Frustrating spins 3/2 on an elongated triangular pyramid

All 7 sites have spin s = 3/2. H = Σ J Sᵢ·Sⱼ over 12 bonds:
J = 1 on 1–4, 1–7, 2–5, 2–7, 3–6, 3–7
J = x on 1–2, 1–3, 2–3, 4–5, 4–6, 5–6
As x rises from 0, bound the first point x* at which the ground state's total spin changes.

Bounds are rounded outwards (lower ones down, upper ones up), and the intercepts and slopes of the states' lines are rounded up. Percentages come from the printed bounds.

Write H = A + xB. For x ≤ 0, Lieb–Mattis applies to the sublattices {1,2,3} and {4,5,6,7}, of spins 3×3/2 = 9/2 and 4×3/2 = 6, so S = 3/2. Let E be the lowest energy with S = 3/2, and F that of the other 10 sectors. Certified diagonalization (0.2 s) gives, at x = 0:
S | multiplets | energy ≥ | slope ⟨B⟩ ≤
1/2 | 210 | −16.307 | 5.174
3/2 | 364 | −17.210 | 10.426
5/2 | 426 | −15.960 | 11.143
7/2 | 400 | −14.284 | 11.710
9/2 | 315 | −12.180 | 12.207
The 6 sectors left out have energy ≥ −9.638.

Split B into solvable pieces, with S(…) summing spins:
  0.5 S(1,2,3)² ≥ 0.5×(1/2)×(3/2) = 0.375
  0.5 S(4,5,6)² ≥ 0.5×(1/2)×(3/2) = 0.375
Subtract the squares' s(s+1) terms, 3×3.75 = 11.25. So B ≥ 0.375 + 0.375 − 11.25 = −10.5. By Weyl, F ≥ −16.307 − 10.5x while E's state at x = 0 gives E ≤ −17.209 + 10.426x, so x* ≥ 0.902/20.926 ≥ 0.0431.

E and F are concave, so they lie above their chords and below their states' lines ⟨A⟩ + x⟨B⟩. The spin holds while one of E's lines is under F's chords, and has changed once one of F's lines is under E's chords. A coarse scan first finds the spin changed at x = 0.5, so start there.
x = 0.5: E ≥ −15.797 with line −13.498 − 4.596x, and F ≥ −16.187 (S = 1/2) with line −14.106 − 4.159x.
  −17.209 + 10.426x minus F's chord is −0.902 at 0 and 4.191 at 0.5, so x* ≥ 0.5×0.902/5.093 ≥ 0.088.
  −14.106 − 4.159x minus E's chord is 3.104 at 0 and −0.3885 at 0.5, so x* ≤ 0.5×3.104/3.4925 ≤ 0.45.
x = 0.3: E ≥ −15.306 with line −15.471 + 0.553x, and F ≥ −15.634 (S = 1/2) with line −15.313 − 1.066x.
  −17.209 + 10.426x minus F's chord is −0.902 at 0 and 1.5528 at 0.3, so x* ≥ 0.3×0.902/2.4548 ≥ 0.11.
  −15.313 − 1.066x minus E's chord is 1.897 at 0 and −0.3268 at 0.3, so x* ≤ 0.3×1.897/2.2238 ≤ 0.26.
x = 0.2: E ≥ −15.575 with line −16.553 + 4.894x, and F ≥ −15.637 (S = 1/2) with line −15.872 + 1.183x.
  −16.553 + 4.894x minus F's chord is −0.246 at 0 and 0.0628 at 0.2, so x* ≥ 0.2×0.246/0.3088 ≥ 0.159.
  −15.872 + 1.183x minus E's chord is 1.338 at 0 and −0.0604 at 0.2, so x* ≤ 0.2×1.338/1.3984 ≤ 0.192.
x = 0.18: E ≥ −15.682 with line −16.712 + 5.729x, and F ≥ −15.665 (S = 1/2) with line −15.962 + 1.656x.
  [0, 0.18] is safe: at worst, at 0.18, −15.680 < −15.665.
  −16.712 + 5.729x minus F's chord is −0.01578 at 0.18 and 0.0708 at 0.2, so x* ≥ 0.18 + 0.02×0.01578/0.08658 ≥ 0.1836.
  −15.962 + 1.656x minus E's chord is 0.01808 at 0.18 and −0.0558 at 0.2, so x* ≤ 0.18 + 0.02×0.01808/0.07388 ≤ 0.1849.
x = 0.1855: E ≥ −15.6503 with line −16.6711 + 5.504x, and F ≥ −15.6562 (S = 1/2) with line −15.9392 + 1.526x.
  −16.6711 + 5.504x minus F's chord is −0.01538 at 0.18 and 0.006092 at 0.1855, so x* ≥ 0.18 + 0.0055×0.01538/0.021472 ≥ 0.1839.
  −15.9392 + 1.526x minus E's chord is 0.01748 at 0.18 and −0.005827 at 0.1855, so x* ≤ 0.18 + 0.0055×0.01748/0.023307 ≤ 0.1842.

So 0.1839 ≤ x* ≤ 0.1842. The width is 0.16% of the lower end, and Weyl's bound reached 23% of that end. To first order in x, S = 1/2 would cross at (−16.307 + 17.21)/(10.426 − 5.174) ≈ 0.172. Classical spins start to cant near 0.127. Further diagonalization finds a ground state with S = 1/2 at x = 0.185, 0.5, 1 and 1.5; S = 3/2 at x = 2, 3, 5 and 10.